Two spinless fermions on a ring with a lattice of four wells

Two spinless fermions (ħ = m = 1) move in the continuum on a ring of circumference 8, with −4 ≤ x ≤ 4, in the potential v(x) = −0.5 cos(πx). They have the Rydberg-dressed repulsion w(r) = 0.5/[1 + (r/2)⁶] along the chord r = (8/π)|sin(πΔx/8)|. E is the lowest level without flux. What does a flux Φ of half a quantum do?

Bounds, including those on w and one-particle levels, are rounded outwards (lower ones down, upper ones up). Gaps come from the printed numbers.

The lowest one-particle levels are:
Φ | orbital | free wavenumber | energy to first order in v | certified at least
0 | 1 | 0 | 0 + 0 | −0.026
0 | 2, 3 | ±(1/4)π | 0.308 + 0 ± 0 | 0.274, 0.274
0 | 4, 5 | ±(1/2)π | 1.234 + 0 ± 0.250 | 0.977, 1.477
½ | 1, 2 | ±(1/8)π | 0.077 + 0 ± 0 | 0.050, 0.050
½ | 3, 4 | ±(3/8)π | 0.694 + 0 ± 0 | 0.638, 0.638
Dropping w gives E ≥ −0.026 + 0.274 = 0.248, and w ≥ w(8/π) ≥ 0.095 raises that to 0.343.

A preliminary trial state gives E ≤ 0.44. Bazley's inequality w ≥ P[P(w + c)⁻¹P]⁻¹P − c holds for any projection P and shift c > 0. If P keeps the orbital products with energy under the cutoff 0.44 + c, all others stay at or above 0.44, and a finite matrix gives the bound. For the orbitals (1,2) alone, ⟨w⟩ ≈ 0.314 − 0.113 ≈ 0.201 would become 1/3.789 − 0.1 ≈ 0.164 at c = 0.1. The cutoff 0.54 keeps (1,2) and (1,3), where 1/(w + 0.1) ≈ [[3.789, 0], [0, 3.789]]. From unrounded entries and orbital energies, H becomes [[0.4137, 0], [0, 0.4137]], which gives 0.413.

Rayleigh–Ritz gives upper bounds, and gaps are relative to w's effect, 0.191.
c | cutoff | states | lower | upper | gap | time
0.1 | 0.54 | 2 | 0.413 | 0.451 | 20% | 40 ms
1 | 1.44 | 6 | 0.4378 | 0.4422 | 2.3% | 40 ms
3 | 3.44 | 16 | 0.438823 | 0.438896 | 0.038% | 60 ms
10 | 10.44 | 46 | 0.4388579 | 0.4388591 | 0.00063% | 70 ms
At the fixed cutoff 3.44, c = 0.15 gives 0.438343, c = 1.5 gives 0.438763, c = 3 gives 0.438823 and c = 3.3 gives only the omitted states' 3.44 − 3.3 = 0.14. Altogether 0.4388579 ≤ E ≤ 0.4388591.

The same method encloses the other state.
state | bound without w | main orbitals and weight | lower | upper | minus E
lowest level at Φ = ½ | 0.100 | degenerate | 0.2896913 | 0.2896924 | [−0.1491678, −0.1491655]
The flux lowers the ground state by between 0.1491655 and 0.1491678.

Other repulsions give:
w | ground state at Φ = 0 | at Φ = ½ | shift
0.05/[1 + (r/2)⁶] | [0.26969, 0.26970] | [0.12037, 0.12038] | [−0.14933, −0.14931]
0.125/[1 + (r/2)⁶] | [0.29913, 0.29914] | [0.14980, 0.14981] | [−0.14934, −0.14932]
0.25/[1 + (r/2)⁶] | [0.34702, 0.34703] | [0.19771, 0.19772] | [−0.14932, −0.14930]
0.75/[1 + (r/2)⁶] | [0.52612, 0.52613] | [0.37722, 0.37723] | [−0.14891, −0.14889]